Proving the ground-state spin of a square-planar d⁶ complex as the crystal field varies

The cluster has seven orbitals and 10 electrons, with model parameters in eV:
- ion A: orbitals xz, yz, xy, z² and x²−y² at ε = −15.4, with x²−y² raised by 0.5; U = 4, J = 0.6
- ligand L: orbitals z² and x²−y² at ε = 0; no interaction
Each atom has Σ εᵢnᵢ + U Σ nᵢ↑nᵢ↓, plus Kanamori's (U − 5J/2)nᵢnⱼ − 2J Sᵢ·Sⱼ + J(c†ᵢ↑c†ᵢ↓cⱼ↓cⱼ↑ + h.c.) for each pair of its orbitals. The hopping −t Σσ (c†ᵢσ cⱼσ + h.c.) has t = 0.6 for A(z²)–L(z²); t = 1.02 for A(x²−y²)–L(x²−y²). Ligand orbitals are named after the d orbitals whose symmetry they share.

Let H(λ) be this Hamiltonian with λ eV added to the levels of A(z²) and A(x²−y²). E(S) is the finite model's lowest energy with 10 electrons and total spin S. Which spin is lowest at each point of 1 ≤ λ ≤ 3?

Lower bounds are rounded down, intervals where the spin is proved are rounded inwards, and those that contain a crossing outwards. Percentages come from the printed intervals.

Values on a grid prove nothing in between, but each E is a minimum of functions linear in λ, and so is concave. It therefore lies above the chord through any two lower bounds, between their points, and below the straight line ⟨H(λ)⟩ of any one trial state, whose slope is that state's occupation of the raised orbitals. The lower bounds below come from verified Cholesky factorizations (the numbers of multiplets are 196 for S = 0 and 35 for S = 2; 0.3 s in all), and the lines from the lowest state at each point, rounded upwards.

λ | E(0) ≥ | line above E(0) | E(2) ≥ | line above E(2) | other spins ≥
1 | −52.2831 | −52.9199 + 0.6369λ | −53.0872 | −55.1869 + 2.0999λ | −52.5813
1.5 | −51.9997 | −52.7532 + 0.5024λ | −52.0426 | −55.1616 + 2.0794λ | −51.8722
1.526 | −51.9867 | −52.7439 + 0.4963λ | −51.9886 | −55.1602 + 2.0785λ | −51.8366
3 | −51.4559 | −52.2208 + 0.255λ | −48.9533 | −55.0867 + 2.0445λ | −49.9679

The lines above E(2) from λ = 1 and 1.5 meet at λ ≈ 1.23415, at a height of −52.5953. The nearest rival chord, under the other spins, is at −52.2492 there and clears both ends too, so S = 2 on that whole interval. Between λ = 3 and 1.526, the chord under E(2) minus the line −52.2208 + 0.255λ above E(0) goes from 2.5025 to −0.15693, which gives S = 0 from 3 down to 1.613. The points were chosen one at a time, each near the middle of a long stretch that was still open. Using every interval's chords and the lines from its two ends, they decide this much:

point added | proved | share of the range left open
1 and 3 | S = 2 on (1, 1.47); S = 0 on (1.57, 3) | 5.0%
1.5 | S = 2 on (1, 1.5249); S = 0 on (1.5277, 3) | 0.14%
1.526 | S = 2 on (1, 1.52699); S = 0 on (1.52732, 3) | 0.017%

The quintet and the singlet cross somewhere in 1.52699 ≤ λ ≤ 1.52732. At λ = 1.526 their lines' slopes are 2.0785 and 0.4963, so raising λ favours the singlet.